28 + 5 unequal charges on the sphere S⁵ with the Coulomb repulsion 1/r

33 classical particles lie on the unit sphere in ℝ⁶: 28 of kind A with charge q = 1 and 5 of kind B with charge q = 3. A pair at chord distance r has the energy qq′ times 1/r. Enclose the lowest total energy E₀.

Bounds are rounded outwards (lower ones down, upper ones up). Unless stated otherwise, gaps come from the printed bounds.

With t = x·y = 1 − r²/2, two unit charges have f(t) = 1/(2 − 2t)^(1/2). The zonal polynomials of S⁵ are P₁ = t, P₂ = (6t² − 1)/5, P₃ = (8t³ − 3t)/5, P₄ = (80t⁴ − 48t² + 3)/35, … By the addition theorem, Σ_ij z_i z_j P_k(t_ij) ≥ 0 for any weights z.

First take z = q. Then any h = Σ c_k P_k ≤ f with c₁, c₂, … ≥ 0 gives E₀ ≥ [1849c₀ − 73h(1)]/2, as Σq = 43 and Σq² = 73. That is the Delsarte–Yudin problem for M = 1849/73 ≈ 25.329 equal particles. If their low multipoles vanished, a particle's partners would have Σ t^j = M⟨t^j⟩ − 1, with the uniform average ⟨t^j⟩, that is −1, 3.2215, −1, 0.583, … The best h of degree m touches f at the nodes t of their Gauss or Radau rule, with weights w, and proves 36.5 Σ w f. The table uses the unrounded t and w.
m | t (w) | f(t) | lower bound
1 | −0.041 (24.33) | 0.6930 | 615.3
2 | −1 (3.03), 0.095 (21.3) | 0.5000, 0.7434 | 633.2
3 | −0.510 (9.06), 0.238 (15.26) | 0.5754, 0.8098 | 641.53

A single h touches f at the same t for all pairs, whatever their charges. Instead give pairs of the kinds a and b their own h_ab = c_ab + Σ G_k[a, b] P_k ≤ f. If the matrices G_k are positive semidefinite, each multipole term T_k = ½ Σ_ij q_i q_j G_k[a_i, a_j] P_k(t_ij) is nonnegative, and E is a constant plus Σ_pairs qq′(f − h_ab) + Σ T_k. A certificate of degree 4, checked in interval arithmetic, is
h_AA = 0.76208 + 0.4553 P₁ + 0.3108 P₂ + 0.1776 P₃ + 0.0599 P₄
h_AB = 0.75347 + 0.4184 P₁ + 0.2414 P₂ + 0.0947 P₃ + 0.0072 P₄
h_BB = 0.74452 + 0.3845 P₁ + 0.1875 P₂ + 0.0505 P₃ + 0.0009 P₄
The G_k pass an exact positivity test, with determinants 4.3×10⁻⁶, 1.0×10⁻⁶, 7.1×10⁻⁷, 2.1×10⁻⁶. The constant is qq′c_ab for each pair, less ½q² Σ_k G_k[a, a] for each particle:
E₀ ≥ 378 × 0.76208 + 420 × 0.75347 + 90 × 0.74452 − 14 × 1.0036 − 22.5 × 0.6234 = 643.45354.

Semidefinite programs give the best certificates. The middle columns are the dual optimum's nearest shell with at least 0.05 partners, as t (partners), and are uncertified.
degree | A around A | A around B | B around B | lower bound | seconds
1 | −0.008 (27) | −0.057 (28) | −0.108 (4) | 615.6 | 0.06
2 | 0.152 (23.68) | 0.067 (23.88) | −0.026 (4) | 633.6 | 0.09
4 | 0.375 (13.78) | 0.188 (17.61) | 0.008 (4) | 643.477 | 0.2
5 | 0.371 (14.04) | 0.192 (16.95) | 0.03 (4) | 643.519 | 0.2
9 | 0.371 (14.04) | 0.192 (16.95) | 0.03 (4) | 643.519 | 0.3
16 | 0.371 (14.04) | 0.192 (16.95) | 0.03 (4) | 643.519 | 0.5

The best of 800 numerical descents has its nearest pairs in these ranges (up to four in a row).
pairs | t (partners) | energy of all such pairs
A around A | 0.44 to 0.33 (11.07), 0.26 to 0.23 (2.14), −0.05 to −0.2 (7.57), −0.33 to −0.37 (1.79) | 286.263
A around B | 0.24 to 0.19 (15), 0.1 (1), −0.47 to −0.56 (11), −0.76 (1) | 292.068
B around B | 0.06 (4) | 65.661
So 643.519 ≤ E₀ ≤ 643.992. Relative to the correlation energy (the 45.16 saved over random positions), the gap is 5.5% with a single h of degree 3, and with matrices 63% at degree 1, 23% at 2, 1.1% at 4, 1.0% at 5, 1.0% at 9 and 1.0% at 16.

From unrounded values, the last gap comes from f − h on AA pairs (29%), T₅ (28%), T₃ (20%), T₄ (8%) and other terms, each no larger (15% in all). In the degree-16 certificate, the top eigenvectors of G₁, G₂, …, times the charges, weight a B 2.74, 2.28, 1.51, 0.35, −1.63 times as much as an A, against the charge ratio 3.